Thermal correlation of the spin-½ XY ferromagnet in a field on the square lattice at T = 8

The infinite square lattice has a site at each integer (x,y). Bonds join sites that differ by (1,0) or (0,1). Each site has Pauli matrices X, Y, Z, and H is the sum of −XᵢXⱼ − YᵢYⱼ over bonds and −3 Zᵢ over sites. Bound ⟨X₁X₂⟩, where spin 1 is on the site at (0,0) and spin 2 is on the site at (1,0), in any equilibrium state at temperature T = 8 that has all of H's symmetries.

Bounds are rounded outwards (lower ones down, upper ones up), unless marked "about". Gaps come from the printed numbers.

In equilibrium no local operator a can lower the free energy, which gives the energy–entropy balance ⟨a†[H,a]⟩/T ≥ ⟨a†a⟩ ln(⟨a†a⟩/⟨aa†⟩). The right side is convex, and so at least its tangent (1 + t)⟨a†a⟩ − c⟨aa†⟩ whenever c ≥ eᵗ.

Number the nearby sites 3 = (−1,0), 4 = (0,1), 5 = (0,−1), 6 = (2,0), 7 = (1,1), 8 = (1,−1). Then [H, X₁] = 2iZ₁Y₂ + 2iZ₁Y₃ + 2iZ₁Y₄ + 2iZ₁Y₅ − 6iY₁ and [H, Z₁] = 2iY₁X₂ + 2iY₁X₃ − 2iX₁Y₂ − 2iX₁Y₃ + 2iY₁X₄ + 2iY₁X₅ − 2iX₁Y₄ − 2iX₁Y₅, and so on. Symmetry, with complex conjugation, reduces the averages needed below to m₁ = ⟨X₁X₂⟩, m₂ = ⟨Z₁Z₂⟩, m₃ = ⟨X₂X₃⟩ and m₄ = ⟨X₂X₄⟩. Each inequality is scaled to whole numbers.

For a lower bound:
a = Z₂ has ⟨a†a⟩ = 1, ⟨aa†⟩ = 1 and ⟨a†[H,a]⟩ = 16m₁, and with t = 0, c = 1 gives m₁ ≥ 0.
So m₁ ≥ 0.

For an upper bound:
a = X₁X₂ + Y₁Y₂ + Z₁Z₂ has ⟨a†a⟩ = 3 − 4m₁ − 2m₂, ⟨aa†⟩ = 3 − 4m₁ − 2m₂ and ⟨a†[H,a]⟩ = 48m₁ − 16m₃ − 32m₄, and with t = 0, c = 1 gives 3m₁ − m₃ − 2m₄ ≥ 0.
a = X₂ + X₁Z₂ + iY₁ + iZ₁Y₂ has ⟨a†a⟩ = 4 − 4m₂, ⟨aa†⟩ = 4 + 4m₂ and ⟨a†[H,a]⟩ = 16m₁, and with t = 1/8, c = 17/15 gives 1 + 60m₁ + 271m₂ ≥ 0.
a = Z₂ + iX₁Y₂ − iY₁X₂ − Z₁ has ⟨a†a⟩ = 4 + 8m₁ − 4m₂, ⟨aa†⟩ = 4 − 8m₁ − 4m₂ and ⟨a†[H,a]⟩ = 16 + 80m₁ − 16m₂ + 16m₃ + 32m₄, and with t = 1, c = 11/4 gives 5 − 28m₁ − 5m₂ + 2m₃ + 4m₄ ≥ 0.
Added with weights 104, 1, 52, these make 261 − 1084m₁ + 11m₂ ≥ 0. As no m exceeds 1 in size, m₁ ≤ 68/271, about 0.251.

Imposing this for every a on k connected sites, at 12 equally spaced t up to ±1.1, with stationarity and positive density matrices on k + 1 sites, is a semidefinite program. Gaps are relative to the last interval's midpoint, 0.127.
k | shapes of k sites | unknown averages | m₁ ≥ | m₁ ≤ | gap | time
1 | 1 | 3 | −0.002 | 1.000 | 789% | 0.07 s
2 | 1 | 13 | 0.059 | 0.234 | 138% | 0.1 s
3 | 2 | 75 | 0.072 | 0.182 | 87% | 2 s

At k = 3, the range is [−0.641, 0.641] without the balance inequalities, [0.066, 0.444] with only the negative t, [0.062, 0.185] with only the positive t, and [0.070, 0.186] with four t up to ±0.9. Leaving out stationarity changes neither end by as much as 0.001. At other temperatures, with the t spaced to suit, it is [0.028, 0.035] at T = 32, [0.049, 0.077] at T = 16, [0.079, 0.368] at T = 4 and [0.053, 0.539] at T = 2.